Ground-state bootstrap of a double well coupled to two harmonic modes

On the whole of ℝ³, with ħ = 1, H = p_x² + 0.5p_y² + 0.5p_z² + V and
  V = 0.25(x² − 1)² + 2(y − x)² + 0.5(z − x²/2)².
Bound the ground energy E₀ on both sides.

Bounds, including derived ones, are rounded outwards (lower ones down, upper ones up). Widths and growth factors come from the printed numbers, and keep two significant digits.

Expanded, V = 0.375x⁴ − 0.5x²z + 1.5x² − 4xy + 2y² + 0.5z² + 0.25. The ground state is invariant under (x, y) → (−x, −y). The partial derivatives of V are
  V_x = 1.5x³ − xz + 3x − 4y
  V_y = −4x + 4y
  V_z = −0.5x² + z
Stationarity, ⟨[H, O]⟩ = 0, gives
  O = xp_x: ⟨p_x²⟩ = 0.75⟨x⁴⟩ − 0.5⟨x²z⟩ + 1.5⟨x²⟩ − 2⟨xy⟩
  O = yp_y: ⟨p_y²⟩ = −4⟨xy⟩ + 4⟨y²⟩
  O = zp_z: ⟨p_z²⟩ = −0.5⟨x²z⟩ + ⟨z²⟩
  O = p_z: −0.5⟨x²⟩ + ⟨z⟩ = 0
  O = 0.5xp_y − yp_x: −1.5⟨x³y⟩ + ⟨xyz⟩ − 2⟨x²⟩ − ⟨xy⟩ + 4⟨y²⟩ = 0
So E₀ = ⟨ε⟩, with ε = 1.125x⁴ − 1.25x²z + 3x² − 8xy + 4y² + z² + 0.25.

Every state has ⟨O†O⟩ ≥ 0, and the ground state also has ⟨O†[H, O]⟩ ≥ 0, as O cannot lower its energy. For O = ∂_x + W, with a polynomial W, these are ⟨P⟩ ≥ 0 and ⟨N⟩ ≥ 0, where
  P = 0.5xV_x + W² − W_x, N = ½V_xx − 2WV_x + W_x² + 0.5W_y² + 0.5W_z², and likewise in the other variables, with their own ⟨p²⟩ from above as the first term of P.

From below:
  O = ∂_x + 1.2x − y: P₁ = 0.75x⁴ − 0.5x²z + 2.94x² − 4.4xy + y² − 1.2
  O = ∂_y − x + 1.3y: P₂ = x² − 6.6xy + 5.69y² − 1.3
  O = ∂_z + z − 0.5x²: P₃ = 0.25x⁴ − 1.5x²z + 2z² − 1
  ε − P₁ − 0.5P₂ − 0.5P₃ = 0.25x⁴ − 0.44x² − 0.3xy + 0.155y² + 2.6
This equals 2.24 + Σ vᵀGv, where the positive pivots of G's Gaussian elimination show that it is a sum of squares:
  v = (x², 1), G = [0.25, −0.295; −0.295, 0.36], pivots ≈ 0.25, 0.012
  v = (y, x), G = [0.155, −0.15; −0.15, 0.15], pivots ≈ 0.16, 0.0048
Hence E₀ ≥ 2.24.

Give weight 1 to x and weight 2 to y, z and each momentum. Both conditions, for all O up to a total weight, and stationarity, for products of two such O, form a semidefinite program in the moments. Its least and greatest ⟨H⟩ bound E₀, and its duals are checked exactly. The width between the bounds is relative to the zero-point energy, E₀ − min V ≈ 2.68.

constraints | free moments | lower | upper | width | seconds
⟨V⟩ with position moments only | 7 | 0 | none | — | 0.02
weight 2, without ⟨O†[H, O]⟩ ≥ 0 | 6 | 2.32 | none | — | 0.02
weight 2 (8 operators) | 6 | 2.32 | 3.02 | 0.26 | 0.04
weight 3 (14 operators) | 15 | 2.663 | 2.757 | 0.035 | 0.06
weight 4 (35 operators) | 33 | 2.675447 | 2.675561 | 4.3×10⁻⁵ | 0.3
weight 5 (56 operators) | 71 | 2.6754822 | 2.6754866 | 1.6×10⁻⁶ | 1
weight 6 (112 operators) | 117 | 2.67548411 | 2.67548412 | 3.7×10⁻⁹ | 13

Trial states give E₀ ≤ 3.11 (Hartree product) and E₀ ≤ 2.67548412 (24 oscillator states a variable). The bootstrap's upper bound passes the first at weight 2.

With constraints left out at weight 4, each bound's distance from the opposite end of the best interval, [2.67548411, 2.67548412], grows by the factor in brackets:

restriction | lower | upper
momenta appear in no product | 2.649 (×710) | 2.92 (×3200)
no product of two momenta | 2.6744 (×29) | 2.6775 (×26)
no O above weight 2 mixes variables | 2.659 (×440) | 2.755 (×1000)
no O of weight 4 acts on x | 2.6692 (×170) | 2.709 (×440)
no O of weight 4 acts on z | 2.67498 (×14) | 2.6793 (×50)

The same constraints bound other means. The further columns are uncertified.

mean of | certified at weight 4 | a loose optimum at weight 2, without ⟨O†[H, O]⟩ ≥ 0 | Hartree product state
z | [0.30056, 0.30085] | 0.58 | 0.17
x² | [0.60113, 0.60170] | 1.167 | 0.34
y² | [0.56209, 0.56266] | 1.07 | 0.25
z² | [0.61289, 0.61299] | 0.84 | 0.53
xy | [0.37243, 0.37301] | 0.91 | 0 within 10⁻⁴
y²z² | [0.38703, 0.38746] | not fixed | 0.13
x²z² | [0.42637, 0.42683] | not fixed | 0.18
x⁴ | [0.93570, 0.93646] | 1.361 | 0.33
p_x² | [0.73363, 0.73382] | 0.62 | 0.73

The loose optimum has ⟨x⁴⟩/⟨x²⟩² = 1.00, as if |x| took a single value, while the true ratio is in [2.584, 2.592]. The covariance of x and y is in [0.37243, 0.37301], so they are correlated. The variance of x is at least 0.601, so the dipole sum rule makes its polarizability at least 2 × 0.601² ≥ 0.722.